Ground-state bootstrap of a loop of five Josephson junctions

Superconducting islands 1, 2, 3 and 4 and the ground, 0, are joined by the junctions 1–2, 1–4, 2–3 (area 0.75), 3–0 and 4–0. A junction of the default area, 1, has capacitance C and Josephson energy 0.5, in units of e²/2C. A further capacitance 0.5C joins 4–0. H = 4nᵀc⁻¹n + V, where c is the capacitance matrix in units of C, nⱼ = −i ∂/∂φⱼ counts Cooper pairs, with no cut-off, and
  V = −0.5 cos φ₃ − 0.5 cos φ₄ − 0.5 cos(φ₁ − φ₄) − 0.5 cos(φ₁ − φ₂) − 0.375 cos(φ₂ − φ₃).
Bound the ground energy E₀ on both sides.

Bounds, including derived ones, are rounded outwards (lower ones down, upper ones up). Gaps and growth factors come from the printed numbers.

Here c = [2, −1, 0, −1; −1, 1.75, −0.75, 0; 0, −0.75, 1.75, 0; −1, 0, 0, 2.5], so the charging energy is (200n₁² + 280n₁n₂ + 120n₁n₃ + 160n₁n₄ + 224n₂² + 192n₂n₃ + 112n₂n₄ + 144n₃² + 48n₃n₄ + 104n₄²)/45. The ground state is invariant under (φ₁, φ₂, φ₃, φ₄) → (−φ₁, −φ₂, −φ₃, −φ₄). For an angle θ, write i[H, θ] = 2κm with [θ, m] = i, and V′ = i[m, V]. The stationarity of m sin tθ is the recursion 2κt⟨m cos tθ m⟩ = ⟨V′ sin tθ⟩ − ½κt³⟨cos tθ⟩. For instance, at t = 1:
  θ = φ₁ − φ₄: κ = 3.2, m = (10n₁ + 7n₂ + 3n₃ − 2n₄)/12, V′ = (3 sin φ₃ − 2 sin φ₄ + 12 sin(φ₁ − φ₄) + 3 sin(φ₁ − φ₂) + 3 sin(φ₂ − φ₃))/24
    ⟨m cos θ m⟩ = (60 + 10⟨cos φ₁⟩ − 384⟨cos(φ₁ − φ₄)⟩ + 15⟨cos(φ₂ − φ₄)⟩ − 15⟨cos(φ₁ + φ₃ − φ₄)⟩ − 10⟨cos(φ₁ − 2φ₄)⟩ + 15⟨cos(φ₁ − φ₃ − φ₄)⟩ − 60⟨cos(2φ₁ − 2φ₄)⟩ − 15⟨cos(2φ₁ − φ₂ − φ₄)⟩ − 15⟨cos(φ₁ + φ₂ − φ₃ − φ₄)⟩ + 15⟨cos(φ₁ − φ₂ + φ₃ − φ₄)⟩)/1536
  θ = φ₁ − φ₂: κ = 3.2, m = (5n₁ − 7n₂ − 3n₃ + 2n₄)/12, V′ = (−3 sin φ₃ + 2 sin φ₄ + 3 sin(φ₁ − φ₄) + 12 sin(φ₁ − φ₂) − 3 sin(φ₂ − φ₃))/24
    ⟨m cos θ m⟩ = (60 + 15⟨cos(φ₁ − φ₃)⟩ − 384⟨cos(φ₁ − φ₂)⟩ + 15⟨cos(φ₂ − φ₄)⟩ + 15⟨cos(φ₁ − φ₂ + φ₃)⟩ − 10⟨cos(φ₁ − φ₂ + φ₄)⟩ + 10⟨cos(φ₁ − φ₂ − φ₄)⟩ − 15⟨cos(φ₁ − φ₂ − φ₃)⟩ − 15⟨cos(2φ₁ − φ₂ − φ₄)⟩ − 60⟨cos(2φ₁ − 2φ₂)⟩ − 15⟨cos(φ₁ − 2φ₂ + φ₃)⟩)/1536

For a real periodic F, H is the local energy ε = (H exp F)/exp F plus a positive form in the operators ∂ⱼ − ∂ⱼF. Take
  F = 0.14 cos φ₃ + 0.2 cos φ₄ + 0.14 cos(φ₁ − φ₄) + 0.14 cos(φ₁ − φ₂) + 0.09 cos(φ₂ − φ₃)
  ∂₁F = −0.14 sin(φ₁ − φ₄) − 0.14 sin(φ₁ − φ₂)
  ∂₂F = 0.14 sin(φ₁ − φ₂) − 0.09 sin(φ₂ − φ₃)
  ∂₃F = −0.14 sin φ₃ + 0.09 sin(φ₂ − φ₃)
  ∂₄F = −0.2 sin φ₄ + 0.14 sin(φ₁ − φ₄)
  ε = (−35132 − 3360 cos φ₁ − 3024 cos φ₂ − 11700 cos φ₃ − 8500 cos φ₄ − 11700 cos(φ₁ − φ₄) − 3024 cos(φ₁ − φ₃) − 11700 cos(φ₁ − φ₂) − 3528 cos(φ₂ − φ₄) − 5175 cos(φ₂ − φ₃) + 7056 cos 2φ₃ + 3360 cos(φ₃ + φ₄) − 3360 cos(φ₃ − φ₄) + 10400 cos 2φ₄ + 3528 cos(φ₁ + φ₃ − φ₄) + 3360 cos(φ₁ − 2φ₄) − 3528 cos(φ₁ − φ₃ − φ₄) − 3528 cos(φ₁ − φ₂ + φ₃) + 3360 cos(φ₁ − φ₂ + φ₄) − 3360 cos(φ₁ − φ₂ − φ₄) + 3528 cos(φ₁ − φ₂ − φ₃) + 2880 cos(φ₂ − φ₃ + φ₄) − 2880 cos(φ₂ − φ₃ − φ₄) + 3024 cos(φ₂ − 2φ₃) + 7056 cos(2φ₁ − 2φ₄) + 3528 cos(2φ₁ − φ₂ − φ₄) + 7056 cos(2φ₁ − 2φ₂) + 3024 cos(φ₁ + φ₂ − φ₃ − φ₄) − 3024 cos(φ₁ − φ₂ + φ₃ − φ₄) + 3024 cos(φ₁ − 2φ₂ + φ₃) + 3564 cos(2φ₂ − 2φ₃))/225000
A sum of squares proves ε ≥ −0.4, so E₀ ≥ −0.4.

At level L, an operator O combines products of up to L of V's exponentials, and of up to L − 1 with one nⱼ. Every state has ⟨O†O⟩ ≥ 0, and the ground state is stationary and has ⟨O†[H, O]⟩ ≥ 0 too. The least and greatest ⟨H⟩ that they allow bound E₀, by exactly checked semidefinite duals. The gap is from the lower bound to the best trial energy, relative to the energy gained from V, −E₀ ≈ 0.188.

L | operators | lower, from ⟨O†O⟩ alone | lower | upper | gap | seconds
1 | 15 | −0.412 | −0.240 | none | 0.28 | 0.09
2 | 105 | −0.1912 | −0.18839 | 2.495 | 0.0014 | 170

Trial states give E₀ ≤ −0.093 (a product state) and E₀ ≤ −0.18813 (all |nⱼ| ≤ 6). The bootstrap's upper bound can't pass about 0.85, the ground energy with n shifted by (0, 0.5, 0, 0), whose commutators are the same. With constraints left out at level 2:

restriction | lower | distance from the best trial energy grows by
only multiples of one term's angle | −0.1929 | ×18
no product of two exponentials | −0.1957 | ×29
no new operator uses φ₁ − φ₄ | −0.1922 | ×16

The constraints bound other means too. The last two columns are uncertified.

mean of | certified at level 2, with ⟨H⟩ ≤ the trial energy | an optimum of ⟨O†O⟩ ≥ 0 at level 1 | product state
cos(φ₁ − φ₂) | [0.1535, 0.1591] | 0.31 | 0.00036
cos(φ₁ − φ₄) | [0.1535, 0.1591] | 0.31 | 0.0054

With a flux phase of π on junction 2–3 instead, level 2 and a trial state put E₀ in [−0.18685, −0.18666], higher by at least 0.00128.